18 strictly correlated electrons in an exponential dot

In the continuous plane, 18 electrons have a density ρ ∝ exp(−2r). Pairs at distance d repel with w = exp(−d/5)/d. V is the least mean repulsion of any plan, a joint distribution of the 18 positions with density ρ.

Bounds on V are rounded outwards (lower ones down, upper ones up), and percentages come from the printed numbers unless stated otherwise.

A first bound uses only ∫r²ρ = 18·1.5 = 27. As Σ_{i<j} d² = 18Σ|r_i|² − |Σr_i|², the mean d² of the 153 pairs is at most (2/17)·27 ≈ 3.18, and since w is falling and convex in d², V is at least 153 times w at that d²: V ≥ 60.

Upper bounds. The mean number N(r) within r is 1, 2, … at r = 0.189, 0.283, 0.366, 0.443, 0.518, 0.594, 0.672, 0.753, 0.839, 0.931, 1.03, 1.14, 1.27, 1.43, 1.62, 1.88, 2.31. Cut ρ into 1800 thin annuli of equal weight, deal them into 100 equally likely configurations, optimize each one's angles and rotate it at random. Placing electrons at N(r) = t, 1 + t, 2 + t, … for 0 < t < 1 gives V ≤ 112.235, the zigzag t, 2 − t, 2 + t, 4 − t, 4 + t, … gives 111.987, and annealing the deal gives 111.847 (29 s).

Lower bounds. Suppose w ≥ g = u(r) + u(r′) + Σ_{l≤L} K_l(r, r′) cos lθ at all radii and mutual angles θ, where each kernel K_l is positive semidefinite. Summed over all pairs and self-pairs, its term is a sum of squared multipole moments, which average at least those of ρ (zero for l > 0). So V ≥ 17∫ρu + ½∬ρρK₀ − ½Σ∫ρK_l(r, r). A semidefinite program finds g in 20 radial splines, and interval arithmetic checks it everywhere, lowering it slightly where needed. Gaps to the best plan are relative to its repulsion:
L | unknowns | V ≥ | gap | time | g at r = r′ = 0.84
0 | 210 | 74.080 | 34% | 4 s | 0.425
1 | 420 | 98.479 | 12% | 6 s | 0.661 + 0.357 cos θ
2 | 630 | 106.923 | 4.4% | 8 s | 0.799 + 0.540 cos θ + 0.167 cos 2θ
3 | 840 | 110.112 | 1.6% | 11 s | 0.889 + 0.675 cos θ + 0.272 cos 2θ + 0.085 cos 3θ
4 | 1050 | 111.259 | 0.53% | 11 s | 0.947 + 0.765 cos θ + 0.342 cos 2θ + 0.140 cos 3θ + 0.041 cos 4θ
6 | 1470 | 111.686 | 0.14% | 20 s | 1.004 + 0.861 cos θ + 0.420 cos 2θ + 0.201 cos 3θ + 0.086 cos 4θ + 0.030 cos 5θ + 0.007 cos 6θ
8 | 1890 | 111.693 | 0.14% | 28 s | 1.003 + 0.859 cos θ + 0.418 cos 2θ + 0.200 cos 3θ + 0.086 cos 4θ + 0.030 cos 5θ + 0.007 cos 6θ
Terms of g under 0.0005 in size are left out.

So 111.693 ≤ V ≤ 111.847. What follows is uncertified. In the best plan, multipole fluctuations account for 6% of the unrounded gap (l = 1), 10% (l = 2), 4% (l = 3), 6% (l = 4) and 2% (l = 5). The rest is any other l, w − g on the plan's pairs, and discretization.

The bound's derivative approximates the Kantorovich potential v = δV/δρ; a trap −v would balance the repulsion. The last three columns are averages over the best plan, for an electron at r and for the count within r:
r | N(r) | ρ | v − v(3.3) | outward force | distance to nearest neighbour | count's variance
0.079 | 0.20 | 9.8 | 20.4 | 4.7 | 0.35 | 0.2
0.14 | 0.59 | 8.7 | 20.0 | 7.8 | 0.35 | 0.2
0.32 | 2.43 | 6.0 | 18.0 | 13 | 0.37 | 0.4
0.47 | 4.36 | 4.5 | 15.9 | 14 | 0.41 | 0.6
0.61 | 6.20 | 3.4 | 14.0 | 14 | 0.45 | 0.3
0.76 | 8.08 | 2.5 | 12.1 | 12 | 0.52 | 0.4
0.92 | 9.88 | 1.8 | 10.2 | 11 | 0.59 | 0.3
1.1 | 11.62 | 1.3 | 8.44 | 9.1 | 0.67 | 0.7
1.4 | 13.84 | 0.70 | 6.06 | 6.8 | 0.83 | 0.2
1.7 | 15.36 | 0.38 | 4.30 | 5.0 | 1.0 | 0.4
2.6 | 17.38 | 0.063 | 1.23 | 2.3 | 1.7 | 0.2
3.3 | 17.81 | 0.016 | 0 | 1.4 | 2.3 | 0.2

How closely the rounded series for g follow w at r = r′ = 0.84 (rounded and not yet lowered, they can slightly exceed it):
θ | w | L = 1 | L = 2 | L = 4 | L = 8
15° | 4.365 | 1.006 | 1.465 | 2.102 | 2.387
30° | 2.108 | 0.970 | 1.350 | 1.760 | 1.880
45° | 1.368 | 0.913 | 1.181 | 1.348 | 1.362
60° | 1.006 | 0.840 | 0.986 | 0.998 | 1.003
75° | 0.797 | 0.753 | 0.794 | 0.770 | 0.794
90° | 0.664 | 0.661 | 0.632 | 0.646 | 0.664
105° | 0.575 | 0.569 | 0.515 | 0.572 | 0.574
120° | 0.514 | 0.483 | 0.446 | 0.513 | 0.514
150° | 0.445 | 0.352 | 0.415 | 0.435 | 0.444
180° | 0.425 | 0.304 | 0.426 | 0.425 | 0.425

Each program's dual is a relaxed pair distribution. In any plan 18 + 2⟨Σ_{i<j} cos lθ⟩ is a mean square, but these distributions need to keep it nonnegative only for l ≤ L:
l | L = 1 | L = 2 | L = 4 | L = 8 | plan
1 | 0.4 | 0.1 | 0.3 | 0.4 | 0.3
2 | −278 | 1.8 | 0.6 | 0.6 | 0.6
3 | 66 | −256 | 4 | 3 | 4
4 | 295 | 88 | 2.3 | 5 | 4
5 | −57 | 35 | −156 | 4 | 8
6 | −227 | 243 | 109 | 21 | 15